The Neumann gap of a polyomino of 20 squares

· · · A B ·
· · C D E ·
F G H I J K
L M N O · P
Q R S · · ·
· T · · · ·

With ∂ψ/∂n = 0 on the boundary of these 20 unit squares, the continuum −∇² has λ₁ = 0. Bound λ₂. Does the Payne–Weinberger bound for convex regions survive?

Bounds are rounded outwards (lower ones down, upper ones up). Widths come from the printed bounds.

Let m be the mean of ψ on a square. Over adjacent pairs, Σ(m − m′)² ≤ ∫|∇ψ|², and the variance within the squares is at most ∫|∇ψ|²/π². Adding the variances between and within them gives 1/λ₂ ≤ 1/a + 1/π², where a is the gap of the squares' graph Laplacian.

Dropping BE, DI, EJ, LM, MN, NO, QR and RS leaves a tree. Join every pair of squares by its path. By Cauchy–Schwarz, 20/a is at most the largest total length of the paths through one link.

link | smaller side | sizes | each side's summed distances to it | total length
GH | FGLMQRT | 7, 13 | 12, 28 | 7×13 + 13×12 + 7×28 = 443
CH | ABCDE | 5, 15 | 8, 34 | 5×15 + 15×8 + 5×34 = 365
HI | IJKOP | 5, 15 | 7, 35 | 5×15 + 15×7 + 5×35 = 355
CD | ABDE | 4, 16 | 4, 49 | 4×16 + 16×4 + 4×49 = 324
IJ | JKP | 3, 17 | 3, 51 | 3×17 + 17×3 + 3×51 = 255
FG | FLQ | 3, 17 | 3, 47 | 3×17 + 17×3 + 3×47 = 243
GM | MRT | 3, 17 | 3, 47 | 3×17 + 17×3 + 3×47 = 243
JK | KP | 2, 18 | 1, 68 | 2×18 + 18×1 + 2×68 = 190
AD | AB | 2, 18 | 1, 66 | 2×18 + 18×1 + 2×66 = 186
FL | LQ | 2, 18 | 1, 64 | 2×18 + 18×1 + 2×64 = 182
MR | RT | 2, 18 | 1, 64 | 2×18 + 18×1 + 2×64 = 182
HN | NS | 2, 18 | 1, 44 | 2×18 + 18×1 + 2×44 = 142
KP | P | 1, 19 | 0, 86 | 19 + 86 = 105
AB | B | 1, 19 | 0, 84 | 19 + 84 = 103
LQ | Q | 1, 19 | 0, 82 | 19 + 82 = 101
RT | T | 1, 19 | 0, 82 | 19 + 82 = 101
DE | E | 1, 19 | 0, 68 | 19 + 68 = 87
NS | S | 1, 19 | 0, 62 | 19 + 62 = 81
IO | O | 1, 19 | 0, 56 | 19 + 56 = 75

So a ≥ 20/443 and λ₂ ≥ 0.0449. The full Laplacian has the diagonal (2, 2, 2, 4, 3, 2, 3, 4, 4, 3, 2, 3, 4, 4, 2, 1, 2, 4, 2, 1). With 0.16 taken off it, the pivots are 1.84, 1.30, 1.84, 2.53, 1.27, 1.84, 2.30, 2.67, 2.51, 1.06, 0.895, 2.12, 2.44, 2.15, −1.15, 0.861, 1.23, 2.15, 0.843, 0.0030. Only O's is negative, so a > 0.16 and λ₂ ≥ 0.157. From above, try a bilinear ψ with these corner values:

  ·   ·   ·  14  14  15   ·
  ·   ·   5   9  14  15   ·
−14 −12  −2   5  12  17  21
−15 −13  −8  −1   6  20  23
−17 −15 −12  −6   0  24  24
−18 −17 −15 −12   ·   ·   ·
  · −18 −18   ·   ·   ·   ·

Summed from A to T, ∫|∇ψ|² = (100 + 6 + 372 + 274 + 70 + 30 + 436 + 510 + 510 + 636 + 112 + 48 + 154 + 376 + 436 + 60 + 28 + 76 + 252 + 34)/6 = 2260/3, ∫ψ² = (5896 + 7572 + 834 + 3736 + 7600 + 6576 + 2968 + 336 + 1344 + 7104 + 14818 + 8124 + 5260 + 1828 + 220 + 18660 + 10114 + 7870 + 4680 + 10420)/36 = 31490/9 and ∫ψ = 3/4. Without its mean, ψ gives λ₂ ≤ 0.216. On triangles of diameter h, Crouzeix–Raviart elements with Liu's correction, and conforming linear ones, give these lower and upper bounds:

h | edges | lower | upper | width/upper | time
1 | 133 | 0.173 | 0.217 | 20% | 7 ms
1/2 | 506 | 0.184 | 0.201 | 8.5% | 10 ms
1/4 | 1972 | 0.1888 | 0.1952 | 3.3% | 30 ms
1/8 | 7784 | 0.1906 | 0.1932 | 1.3% | 0.2 s (also bounding λ₃ to λ₆)

The farthest corners are 4 apart across and 6 in height. For a convex region, Payne and Weinberger would give λ₂ ≥ π²/52 ≥ 0.189. Here it happens to hold, since λ₂ ≥ 0.1906.